N-representability conditions along a potential curve: starting from two C–C π bonds and one C–H σ bond of the molecule CC(S)=C=CF with its C5–H11 bond stretched to 1.25 Å

We compare three geometries.
A. The molecule C₄H₅FS (SMILES CC(S)=C=CF, with its heavy atoms numbered from the left), with its C5–H11 bond stretched from 1.08 to 1.25 Å. Bond lengths in Å: C2–C4, C4–C5 1.30.
B. The molecule C₄H₅FS, with its C5–H11 bond stretched from 1.08 to 1.85 Å. Bond lengths in Å: C2–C4, C4–C5 1.30.
C. The molecule C₄H₅FS, with its C5–H11 bond stretched from 1.08 to 2.75 Å. Bond lengths in Å: C2–C4, C4–C5 1.30.

We keep 6 electrons in 6 atom-centred combinations of RHF/6-31G* orbitals, and freeze the other 48. They are 1 = p(C2), 2 = p(C4), 3 = p′(C4), 4 = p(C5), 5 = sp(C5→H11), 6 = s(H11).

H = Σ h_pq E_pq + ½ Σ (pq|rs)(E_pq E_rs − δ_qr E_ps), where E_pq = a_p†a_q + b_p†b_q, and a and b annihilate up and down electrons. Our bounds are for this finite model, defined by these rounded integrals, with h_pq = h_qp, (pq|rs) = (qp|rs) = (rs|pq) and all others zero. Repulsion integrals under 3 were replaced by their mean field. All energies are in millihartree. H leaves out the nuclear repulsion and the frozen electrons' energy, which change with the geometry, so only the gaps can be compared between geometries. Each integral is given at A/B/C.
h11 = −1548/−1523/−1489, h22 = −2106/−2075/−2044, h33 = −2107/−2071/−2039, h44 = −2172/−2067/−1983, h55 = −2399/−2208/−2051, h66 = −1829/−1594/−1323, h12 = −176/−178/−176, h13 = 0/1/1, h15 = 20/5/−11, h16 = −1/9/19, h25 = −90/−86/−96, h26 = 21/8/1, h34 = −154/−160/−165, h35 = −1/−1/−1, h36 = 1/0/0, h45 = 2/2/2, h46 = −1/−1/0, h56 = −328/−125/−30
(11|11) = 622/621/616, (11|22) = 345/343/340, (11|33) = 330/329/328, (11|44) = 204/204/204, (11|55) = 187/183/181, (11|66) = 148/133/115, (22|22) = 612/613/613, (22|33) = 552/553/553, (22|44) = 331/333/334, (22|55) = 314/305/303, (22|66) = 219/186/149, (33|33) = 620/621/621, (33|44) = 348/348/348, (33|55) = 318/308/304, (33|66) = 218/184/148, (44|44) = 617/621/624, (44|55) = 608/570/546, (44|66) = 346/268/195, (55|55) = 813/715/653, (55|66) = 465/345/238, (66|66) = 772/661/588
(12|12) = 7/6/6, (23|23) = 32/32/32, (25|25) = 4/4/5, (34|34) = 7/7/7, (35|35) = 0/3/4, (45|45) = 69/60/53, (46|46) = 3/0/0, (56|56) = 12/8/5
(11|12) = −12/−11/−11, (11|15) = 3/4/6, (11|16) = 0/0/3, (11|26) = 0/0/−3, (11|34) = −7/−7/−6, (22|12) = −7/−7/−6, (22|15) = 0/3/5, (22|25) = 3/3/4, (22|26) = 3/0/0, (22|34) = −8/−7/−7, (22|56) = −5/−5/−5, (33|12) = −8/−7/−6, (33|15) = 0/3/5, (33|25) = 0/0/3, (33|26) = 3/0/0, (33|34) = −8/−7/−7, (33|56) = −5/−5/−5, (44|12) = −3/0/0, (44|15) = 0/4/7, (44|16) = 0/−3/−3, (44|25) = −5/−3/0, (44|26) = 0/0/3, (44|34) = −9/−8/−8, (44|56) = −12/−15/−14, (55|15) = 0/3/7, (55|16) = 0/0/−3, (55|25) = −19/−15/−13, (55|26) = 0/3/4, (55|34) = −18/−15/−14, (55|56) = 0/−8/−10, (66|16) = 4/3/0, (66|25) = −9/−6/−4, (66|26) = 5/7/6, (66|34) = −6/−3/0, (66|56) = 13/−4/−7
(14|45) = −3/0/0, (23|45) = 3/3/3, (24|45) = −3/0/0, (25|34) = 3/3/3, (35|45) = −8/−7/−6

We want one set of conditions that bounds the energy E of the lowest singlet well at all three geometries. Which are needed where? The variational 2-RDM (two-electron reduced density matrix) lower bound, or bootstrap, is a semidefinite program. Its unknowns are the one- and two-body moments (expectation values), and it minimizes ⟨H⟩ under conditions that the true state meets. The moments that it finds, the minimizer, need not be those of any state. They can be taken real, and averaged over spin rotations. We start with the sum rules ⟨N⟩ = 6, ⟨E_pq N⟩ = 6⟨E_pq⟩ and ⟨S²⟩ = 0, and with ⟨O†O⟩ ≥ 0 for every O that removes two electrons (the P condition), adds two (Q) or moves one (G). At each step we try further conditions, going on to larger ones, up to a limit, if none gains much. We shortlist them by their results, and from that list keep the cheapest that lowers the largest gap at least nine tenths as much as the best.

For orbital 1, say, α1 = a1†a1, β1 = b1†b1, α1′ = 1 − α1, n1 = E11, m1 = 2 − n1, q1 = n1 − 1, S1 is its spin, and s1 projects on single occupation. Numbers are computed in floating point unless they are called proved. Proved bounds are rounded outwards. Unproved energies and gains can be off by 1 in their last digit, as we round them so that they add up. Working uses the printed numbers, an expectation value given without working uses the unrounded moments, and a 0 may be a small number rounded.

The upper bounds come from trial states. Their main configurations are given as the number of electrons in each orbital, with their weights rounded down.
At A, the lowest singlet eigenvector is at −8390.857, with 111111 25.7%, 111120 10.5%, 021111 7.7%, 110211 6.9%, 112011 6.2%, 111102 5.9%.
At B, the lowest singlet eigenvector is at −7746.149, with 111111 30.3%, 021111 9.4%, 110211 7.8%, 112011 7.3%, 111120 6.3%, 201111 6.0%.
At C, the lowest singlet eigenvector is at −7299.310, with 111111 35.7%, 021111 11.5%, 110211 8.9%, 112011 8.8%, 201111 6.4%, 020211 3.3%.

Step 1. P, Q and G leave gaps of 5.997, 8.983 and 11.822.

We look at A. We show a few of the moments, rounded, in units of 10⁻⁴. We mostly pick ones that differ a lot from the trial state's, or that a test below depends on.
moment | meaning | trial state | minimizer
q4q5 | excess electrons in p(C5) times excess electrons in sp(C5→H11) | −264 | −347
S1·S4 | spin correlation of p(C2) and p(C5) | 179 | 323
S2·S3 | spin correlation of p(C4) and p′(C4) | 175 | 319
S2·S4 | spin correlation of p(C4) and p(C5) | −184 | −321
S4·S5 | spin correlation of p(C5) and sp(C5→H11) | 216 | 309
E52 | an electron from p(C4) to sp(C5→H11) | 1577 | 1734
E32² | a pair from p(C4) to p′(C4) | −43 | −196
Against the trial state, the minimizer changes the terms of H that move no electrons by −9.67. Among the others, it saves most on moving an electron from p(C4) to sp(C5→H11) (−3.55).

To find the numbered tests, we scan thousands of simple inequalities at the minimizer, and pick a few that it breaks, favouring short ones with a large estimated gain. For contrast, we sometimes add one that it meets.

(1) The spin of p′(C4) can couple to p(C5) only while that holds one electron, and S3·S4 is −¾ in a singlet and ¼ in a triplet. So S3·S4 ≥ −¾ s4.
⟨¾ s4 + S3·S4⟩ = ¾(6573) + (−4925) = 4.75, so it holds. The trial state gives 27.5.

Erdahl's T1 condition is ⟨O†O + OO†⟩ ≥ 0 for any sum O of products of three annihilators. The three-body terms cancel.
(2) This tests the amplitude for moving two electrons from p(C5) and sp(C5→H11) to p′(C4) and s(H11) with the T1 operators u = a3a4b5, v = a3b3a6 and w = a3b4a5, writing (u,v) for ⟨u†v + vu†⟩.
(u,u) = ⟨α3α4β5 + α3′α4′β5′⟩ = ⟨¼ + ¼ q3q4 + ¼ q3q5 + ¼ q4q5 + ⅓ S3·S4 − ⅓ S3·S5 − ⅓ S4·S5⟩ = 2500 + ¼(−3427) + ¼(345) + ¼(−347) + ⅓(−4925) − ⅓(−308) − ⅓(309) = 0.75
(v,v) = ⟨α3β3α6 + α3′β3′α6′⟩ = ⟨½ − ½ s3 + ½ q3q6⟩ = 5000 − ½(6573) + ½(−187) = 1620
(w,w) = ⟨α3β4α5 + α3′β4′α5′⟩ = ⟨¼ + ¼ q3q4 + ¼ q3q5 + ¼ q4q5 − ⅓ S3·S4 + ⅓ S3·S5 − ⅓ S4·S5⟩ = 2500 + ¼(−3427) + ¼(345) + ¼(−347) − ⅓(−4925) + ⅓(−308) − ⅓(309) ≈ 3079
(u,v) = ⟨−a6†b3†b5a4⟩ = ⟨−⅙ E34E65 − ⅓ E64E35⟩ = −⅙(8595) − ⅓(−4609) ≈ 104
(u,w) = ⟨−a4†b5†b4a5⟩ = ⟨⅔ S4·S5⟩ = ⅔(309) = 206
(v,w) = ⟨a6†b3†b4a5⟩ = ⟨⅓ E34E65 + ⅙ E64E35⟩ = ⅓(8595) + ⅙(−4609) ≈ 2097
For O = 6u + v − w, (O,O) = 36(0.75) + 1620 + 3079 + 12(104) − 12(206) − 2(2097) = −692, which is impossible. The trial state gives 269. Mixing in 692/961 ≈ 72% of the trial state would repair it, so alone it can close at most that much of the gap.

We look at B.
moment | meaning | trial state | minimizer
q4q5 | excess electrons in p(C5) times excess electrons in sp(C5→H11) | −355 | −555
S2·S3 | spin correlation of p(C4) and p′(C4) | 185 | 389
S2·S4 | spin correlation of p(C4) and p(C5) | −195 | −384
S4·S5 | spin correlation of p(C5) and sp(C5→H11) | 367 | 505
E52 | an electron from p(C4) to sp(C5→H11) | 2358 | 2611
Against the trial state, the minimizer changes the terms of H that move no electrons by −14.37. Among the others, it saves most on moving an electron from p(C4) to sp(C5→H11) (−5.29).

(3) This tests the amplitude for moving two electrons from p′(C4) and sp(C5→H11) to p(C5) and s(H11) with the T1 operators u = a3a4b5, v = a3b4a5 and w = a4b4a6.
(u,u) = ⟨α3α4β5 + α3′α4′β5′⟩ = ⟨¼ + ¼ q3q4 + ¼ q3q5 + ¼ q4q5 + ⅓ S3·S4 − ⅓ S3·S5 − ⅓ S4·S5⟩ = 9
(v,v) = ⟨α3β4α5 + α3′β4′α5′⟩ = ⟨¼ + ¼ q3q4 + ¼ q3q5 + ¼ q4q5 − ⅓ S3·S4 + ⅓ S3·S5 − ⅓ S4·S5⟩ = 2934
(w,w) = ⟨α4β4α6 + α4′β4′α6′⟩ = ⟨½ − ½ s4 + ½ q4q6⟩ = 1838
(u,v) = ⟨−a4†b5†b4a5⟩ = ⟨⅔ S4·S5⟩ = 337
(u,w) = ⟨a6†b4†b5a3⟩ = ⟨⅙ E43E65 + ⅓ E63E45⟩ = 163
(v,w) = ⟨a4†a6†a5a3⟩ = ⟨⅙ E43E65 − ⅙ E63E45⟩ = 2118
For O = 13u − 3v + 2w, (O,O) = 169(9) + 9(2934) + 4(1838) − 78(337) + 52(163) − 12(2118) = −7947, which is impossible. The trial state gives 2264.

We look at C.
moment | meaning | trial state | minimizer
S2·S3 | spin correlation of p(C4) and p′(C4) | 206 | 404
S2·S5 | spin correlation of p(C4) and sp(C5→H11) | −911 | −1052
S3·S4 | spin correlation of p′(C4) and p(C5) | −4828 | −4866
S4·S5 | spin correlation of p(C5) and sp(C5→H11) | 509 | 744
E52 | an electron from p(C4) to sp(C5→H11) | 3349 | 3625
Against the trial state, the minimizer changes the terms of H that move no electrons by −18.39. Among the others, it saves most on moving an electron from p(C4) to sp(C5→H11) (−5.85).

(4) W = 5 S3·S4 − 3 S4·S5 vanishes unless p(C5) has an unpaired electron. If only orbital 3 has one too, W ≥ −15/4, and if only 5 has, W ≥ −¾. If both have, W is ½ in the quartet and −4 or 3 in the doublets. So W ≥ −4 s4.
⟨4 s4 + 5 S3·S4 − 3 S4·S5⟩ = 4(6552) + 5(−4866) − 3(744) = −354, which is impossible. The trial state gives 526. So alone it can close at most 354/880 ≈ 40% of the gap.

(5) An odd number of electrons in p(C2), p(C4) and sp(C5→H11) leaves a net spin. With Y = q1 + q2 + q5 and T = S1 + S2 + S5, Y + 2Tz is odd, so its square is at least 1, and averaging over rotations gives 3Y² + 4T² ≥ 3.
⟨Y²⟩ = ⟨3 − s1 − s2 − s5 + 2 q1q2 + 2 q1q5 + 2 q2q5⟩ = 30000 − 6772 − 6409 − 8105 + 2(−2802) + 2(−187) + 2(−860) = 1016
⟨T²⟩ = ⟨¾ s1 + ¾ s2 + ¾ s5 + 2 S1·S2 + 2 S1·S5 + 2 S2·S5⟩ = ¾(6772) + ¾(6409) + ¾(8105) + 2(−4323) + 2(704) + 2(−1052) = 6622.5
⟨3Y² + 4T² − 3⟩ = 3(1016) + 4(6622.5) − 30000 = −462, which is impossible. The trial state gives 143.

T2 is like T1, but for products of a creator followed by two annihilators. Braces limit O to some orbitals. Three sets in braces give the orbitals for each of O's three factors. Doublet or quartet limits O to that spin. We can ask that a few orbitals have a positive reduced density matrix, with only the electron numbers and spins that the other orbitals can complete. Its higher moments are new unknowns, shared with any other condition on those orbitals.
A condition's cost is its number of Lagrange multipliers: one for an equation or inequality, and r(r + 1)/2 for each spin block with r rows, which makes 2034 for P, Q and G. Its gain is the rise in the bound when we add it and solve again.
To search for good orbitals for a type of condition, we estimate the gains of many choices at one geometry, solve with up to three of the most promising, and list the best at that geometry. Other candidates may just take the orbitals of a numbered test. In all we solve with 25 conditions, and list 15.
condition | cost | gain at A | gain at B | gain at C | largest gap
(2) alone | 1 | 0.455 | 0.657 | 0.415 | 11.407
(4) alone | 1 | 0.000 | 0.000 | 0.336 | 11.486
(2) with any coefficients | 6 | 0.493 | 0.826 | 0.967 | 10.855
density matrix of {3,4} | 15 | 0.007 | 0.004 | 0.099 | 11.723
(5) for every choice of orbitals | 20 | 0.000 | 0.001 | 0.230 | 11.592
T1 on {4}{3,4}{5,6} | 24 | 0.778 | 0.947 | 1.655 | 10.167
quartet T1 on {2,3,4,5,6} | 55 | 0.760 | 0.592 | 1.586 | 10.236
T2 on {1,2,5,6}†{3}{3,4} | 88 | 1.098 | 1.377 | 1.893 | 9.929
density matrix of {1,2,5} | 105 | 0.532 | 0.947 | 1.947 | 9.875
density matrix of {3,4,5} | 105 | 1.252 | 2.091 | 2.984 | 8.838
quartet T1 | 210 | 1.011 | 1.082 | 1.855 | 9.967
T1 on {3,4,5,6} | 220 | 1.246 | 1.821 | 2.404 | 9.418
T1 on {1,2,5,6} | 220 | 1.455 | 2.274 | 3.076 | 8.746
quartet T2 on {1,3,4,5,6}†{3,5,6}{4,5,6} | 465 | 1.058 | 1.945 | 2.551 | 9.271
T2 on {2,4,5,6}†{3,4}{4,5} | 484 | 1.286 | 1.769 | 1.986 | 9.836
We keep the density matrix of {3,4,5}, and the gaps become 4.745, 6.892 and 8.838.

Step 2. The largest gap is at C.
moment | meaning | trial state | minimizer
S2·S3 | spin correlation of p(C4) and p′(C4) | 206 | 401
S2·S4 | spin correlation of p(C4) and p(C5) | −218 | −359
S3·S6 | spin correlation of p′(C4) and s(H11) | 525 | 466
E52 | an electron from p(C4) to sp(C5→H11) | 3349 | 3599
E53E24 | electrons from p′(C4) to sp(C5→H11) and from p(C5) to p(C4) | 151 | 415

(6) An odd number of electrons in p′(C4), p(C5) and s(H11) leaves a net spin. With Y = q3 + q4 − q6 and T = S3 + S4 + S6, Y + 2Tz is odd, so 3Y² + 4T² ≥ 3.
⟨Y²⟩ = ⟨3 − s3 − s4 − s6 + 2 q3q4 − 2 q3q6 − 2 q4q6⟩ = 30000 − 6518 − 6518 − 8962 + 2(−3456) − 2(−114) − 2(112) = 1094
⟨T²⟩ = ⟨¾ s3 + ¾ s4 + ¾ s6 + 2 S3·S4 + 2 S3·S6 + 2 S4·S6⟩ = ¾(6518) + ¾(6518) + ¾(8962) + 2(−4799) + 2(466) + 2(−639) = 6554.5
⟨3Y² + 4T² − 3⟩ = 3(1094) + 4(6554.5) − 30000 = −500, which is impossible. The trial state gives 159. So alone it can close at most 500/659 ≈ 76% of the gap.

(7) This tests the amplitude for moving an electron from p(C4) to s(H11) with the T1 operators u = a3a4a6, v = a2a3a4 and w = a2a5a6.
(u,u) = ⟨α3α4α6 + α3′α4′α6′⟩ = ⟨¼ + ¼ q3q4 + ¼ q3q6 + ¼ q4q6 + ⅓ S3·S4 + ⅓ S3·S6 + ⅓ S4·S6⟩ = −22, which is already impossible
(v,v) = ⟨α2α3α4 + α2′α3′α4′⟩ = ⟨¼ + ¼ q2q3 + ¼ q2q4 + ¼ q3q4 + ⅓ S2·S3 + ⅓ S2·S4 + ⅓ S3·S4⟩ = 45
(w,w) = ⟨α2α5α6 + α2′α5′α6′⟩ = ⟨¼ + ¼ q2q5 + ¼ q2q6 + ¼ q5q6 + ⅓ S2·S5 + ⅓ S2·S6 + ⅓ S5·S6⟩ = 49
(u,v) = ⟨−a6†a2 + a6†a2α3 + a6†a2α4⟩ = ⟨−⅙ E62 + ⅙ E62q3 + ⅙ E62q4 − ⅙ E32E63 − ⅙ E42E64⟩ = 42
(u,w) = ⟨a2†a5†a4a3⟩ = ⟨⅙ E23E54 − ⅙ E53E24⟩ = −40
(v,w) = ⟨a5†a6†a4a3⟩ = ⟨⅙ E53E64 − ⅙ E63E54⟩ = −17
For O = 3u − v + w, (O,O) = 9(−22) + 45 + 49 − 6(42) + 6(−40) − 2(−17) = −562, which is impossible. The trial state gives 55.

We solve with 18 conditions, and list 10.
condition | cost | gain at A | gain at B | gain at C | largest gap
(6) alone | 1 | 0.000 | 0.000 | 0.109 | 8.729
(7) with any coefficients | 6 | 0.041 | 0.112 | 0.434 | 8.404
density matrix of {3,4,6} | 105 | 0.047 | 0.003 | 0.206 | 8.632
density matrix of {1,2,5} | 105 | 0.443 | 1.039 | 1.811 | 7.027
T2 on {5,6}†{1,2}{1,5} | 126 | 0.049 | 0.301 | 0.865 | 7.973
T1 on {2,3}{2,6}{4,5} | 126 | 0.348 | 0.228 | 0.490 | 8.348
T1 on {1,2}{1,5,6}{2,5,6} | 181 | 0.871 | 1.581 | 2.238 | 6.600
quartet T2 on {2,3,4,5,6}†{1,5,6}{2,5,6} | 465 | 1.158 | 1.557 | 1.880 | 6.958
quartet T2 on {1,2,3,4,6}†{1,5,6}{2,5,6} | 465 | 1.075 | 1.575 | 2.046 | 6.792
T2 on {1,2,5,6}†{2,5}{5,6} | 484 | 0.598 | 0.892 | 0.576 | 8.262
We keep T1 on {1,2}{1,5,6}{2,5,6}, and the gaps become 3.874, 5.311 and 6.600.

Step 3. The largest gap is at C.
moment | meaning | trial state | minimizer
q5q6 | excess electrons in sp(C5→H11) times excess electrons in s(H11) | −855 | −872
S2·S3 | spin correlation of p(C4) and p′(C4) | 206 | 413
S2·S4 | spin correlation of p(C4) and p(C5) | −218 | −361
E52 | an electron from p(C4) to sp(C5→H11) | 3349 | 3521
E52E65 | electrons from p(C4) to sp(C5→H11) and from sp(C5→H11) to s(H11) | 2524 | 2663

(8) This tests the amplitude for moving an electron from p(C4) to s(H11) with the T1 operators u = a5a6b6, v = a2a5b6 and w = a2a6b6.
(u,u) = ⟨α5α6β6 + α5′α6′β6′⟩ = ⟨½ − ½ s6 + ½ q5q6⟩ = 83
(v,v) = ⟨α2α5β6 + α2′α5′β6′⟩ = ⟨¼ + ¼ q2q5 + ¼ q2q6 + ¼ q5q6 + ⅓ S2·S5 − ⅓ S2·S6 − ⅓ S5·S6⟩ = 3516
(w,w) = ⟨α2α6β6 + α2′α6′β6′⟩ = ⟨½ − ½ s6 + ½ q2q6⟩ = 541
(u,v) = ⟨a6†a2 − a6†a2α5 − a6†a2β6⟩ = ⟨⅓ E62 − ½ E62n6 − ⅙ E62q5 + ⅙ E52E65⟩ = 565
(u,w) = ⟨−a5†a2 + a5†a2α6 + a5†a2β6⟩ = ⟨½ E52q6⟩ = 77
(v,w) = ⟨−a6†a5 + a6†a5α2 + a6†a5β6⟩ = ⟨−⅓ E65 + ½ E65n6 + ⅙ E65q2 − ⅙ E25E62⟩ = 187
For O = 20u − 3v − 2w, (O,O) = 400(83) + 9(3516) + 4(541) − 120(565) − 80(77) + 12(187) = −4708, which is impossible. The trial state gives 1867.

We solve with 25 conditions, and list 11.
condition | cost | gain at A | gain at B | gain at C | largest gap
T1 on {6}{2,5}{2,6} | 16 | 0.109 | 0.284 | 0.297 | 6.303
T1 on {2,5,6} | 37 | 0.214 | 0.495 | 0.440 | 6.160
density matrix of {1,2,5} | 105 | 0.212 | 0.539 | 0.917 | 5.683
(8) for every choice of orbitals | 120 | 0.000 | 0.002 | 0.260 | 6.340
quartet T2 on {2,3,4,5,6}†{3,6}{4,6} | 120 | 0.000 | 0.065 | 0.155 | 6.445
T2 on {1,2,3,5,6}†{3}{3,4,5} | 380 | 0.300 | 0.602 | 0.668 | 5.932
T2 on {1,2,3,6}†{2,3}{3,4} | 484 | 0.246 | 0.393 | 0.387 | 6.213
T2 on {1,3,4,5}†{1,2}{2,5} | 484 | 0.270 | 0.457 | 0.720 | 5.880
density matrix of {1,2,3,5} | 860 | 1.836 | 2.895 | 4.193 | 2.416
T1 on {1,2,3,4,5} | 875 | 0.795 | 1.252 | 2.081 | 4.519
quartet T2 on {1,2,3,4,6}†{1,3,4,5}{2,3,4,5} | 1275 | 1.089 | 1.225 | 1.214 | 5.386
We keep the density matrix of {1,2,3,5}, and the gaps become 2.038, 2.416 and 2.407.

Step 4. The largest gap is at B.
moment | meaning | trial state | minimizer
s6 | s(H11) singly occupied | 7285 | 7303
S1·S3 | spin correlation of p(C2) and p′(C4) | −205 | −310
S1·S4 | spin correlation of p(C2) and p(C5) | 192 | 276
E52 | an electron from p(C4) to sp(C5→H11) | 2358 | 2390
E52E65 | electrons from p(C4) to sp(C5→H11) and from sp(C5→H11) to s(H11) | 2425 | 2547

(9) This tests the amplitude for moving an electron from p(C4) to s(H11) with the T1 operators u = a5a6b6, v = a2a5b6 and w = a5b5a6.
(u,u) = ⟨α5α6β6 + α5′α6′β6′⟩ = ⟨½ − ½ s6 + ½ q5q6⟩ = 86
(v,v) = ⟨α2α5β6 + α2′α5′β6′⟩ = ⟨¼ + ¼ q2q5 + ¼ q2q6 + ¼ q5q6 + ⅓ S2·S5 − ⅓ S2·S6 − ⅓ S5·S6⟩ = 3278
(w,w) = ⟨α5β5α6 + α5′β5′α6′⟩ = ⟨½ − ½ s5 + ½ q5q6⟩ = 197
(u,v) = ⟨a6†a2 − a6†a2α5 − a6†a2β6⟩ = ⟨⅓ E62 − ½ E62n6 − ⅙ E62q5 + ⅙ E52E65⟩ = 535
(u,w) = ⟨b6†b5 − b6†b5α5 − b6†b5α6⟩ = ⟨−½ E65n6 + ½ E65m5⟩ = −73
(v,w) = ⟨a6†b5†b6a2⟩ = ⟨⅙ E52 + ⅙ E52q6 + ⅓ E62E56⟩ = −229
For O = 7u − v + w, (O,O) = 49(86) + 3278 + 197 − 14(535) + 14(−73) − 2(−229) = −365, which is impossible. The trial state gives 214.

T2′ extends T2 by letting each of its two squares add its own single annihilators, on any of the same orbitals, to O.
We solve with 22 conditions, and list 11.
condition | cost | gain at A | gain at B | gain at C | largest gap
T1 on {5}{6}{2,5,6} | 11 | 0.090 | 0.125 | 0.044 | 2.363
T2 on {2,5,6}†{3}{3,4} | 51 | 0.077 | 0.208 | 0.159 | 2.248
density matrix of {2,5,6} | 105 | 0.243 | 0.398 | 0.163 | 2.244
(9) for every choice of orbitals | 120 | 0.013 | 0.103 | 0.042 | 2.365
quartet T2 on {1,3,5,6}†{3,5,6}{4,5,6} | 300 | 0.015 | 0.193 | 0.079 | 2.328
T1 on {3,5}{4,5,6}{2,3,5,6} | 423 | 0.876 | 0.558 | 0.283 | 2.124
T2 on {1,2,3,5,6}†{3,4}{3,6} | 750 | 0.201 | 0.325 | 0.291 | 2.116
T1 on {4,6}{3,5,6}{1,2,4,5,6} | 846 | 1.006 | 0.773 | 0.480 | 1.927
density matrix of {2,3,4,5} | 860 | 0.983 | 1.085 | 1.114 | 1.331
T2′ on {2,3,4,5,6}†{3,4}{3,5,6} | 2470 | 0.488 | 0.528 | 0.490 | 1.917
all of T1 | 2695 | 1.414 | 1.252 | 0.907 | 1.500
We keep the density matrix of {2,3,4,5}, and the gaps become 1.055, 1.331 and 1.293.

The non-parallelity error, the largest gap less the smallest, has gone from 5.825 to 0.276. For comparison, P, Q and G would leave 0.908, 1.767 and 2.575 with all of T1 at a cost of 2695, or 0.109, 0.319 and 0.577 with all of T2′ at a cost of 30201.

For the conditions that we kept, the Lagrange multipliers write H as a constant plus terms with nonnegative expectation values (a sum-of-squares certificate, too long to print). Rounding them and the trial states, checking in exact arithmetic and rounding the result outwards proves −8391.912 ≤ E(A) ≤ −8390.856, −7747.481 ≤ E(B) ≤ −7746.149 and −7300.604 ≤ E(C) ≤ −7299.310.
Evaluating the certificate in the trial state shows where the remaining gap at B is, rounded so as to add up: 0.045 in P, 0.052 in Q, 0.854 in G, 0.169 in T1 on {1,2}{1,5,6}{2,5,6}, 0.080 in the density matrix of {1,2,3,5} and 0.131 in the density matrix of {2,3,4,5}. The other condition has under 0.001.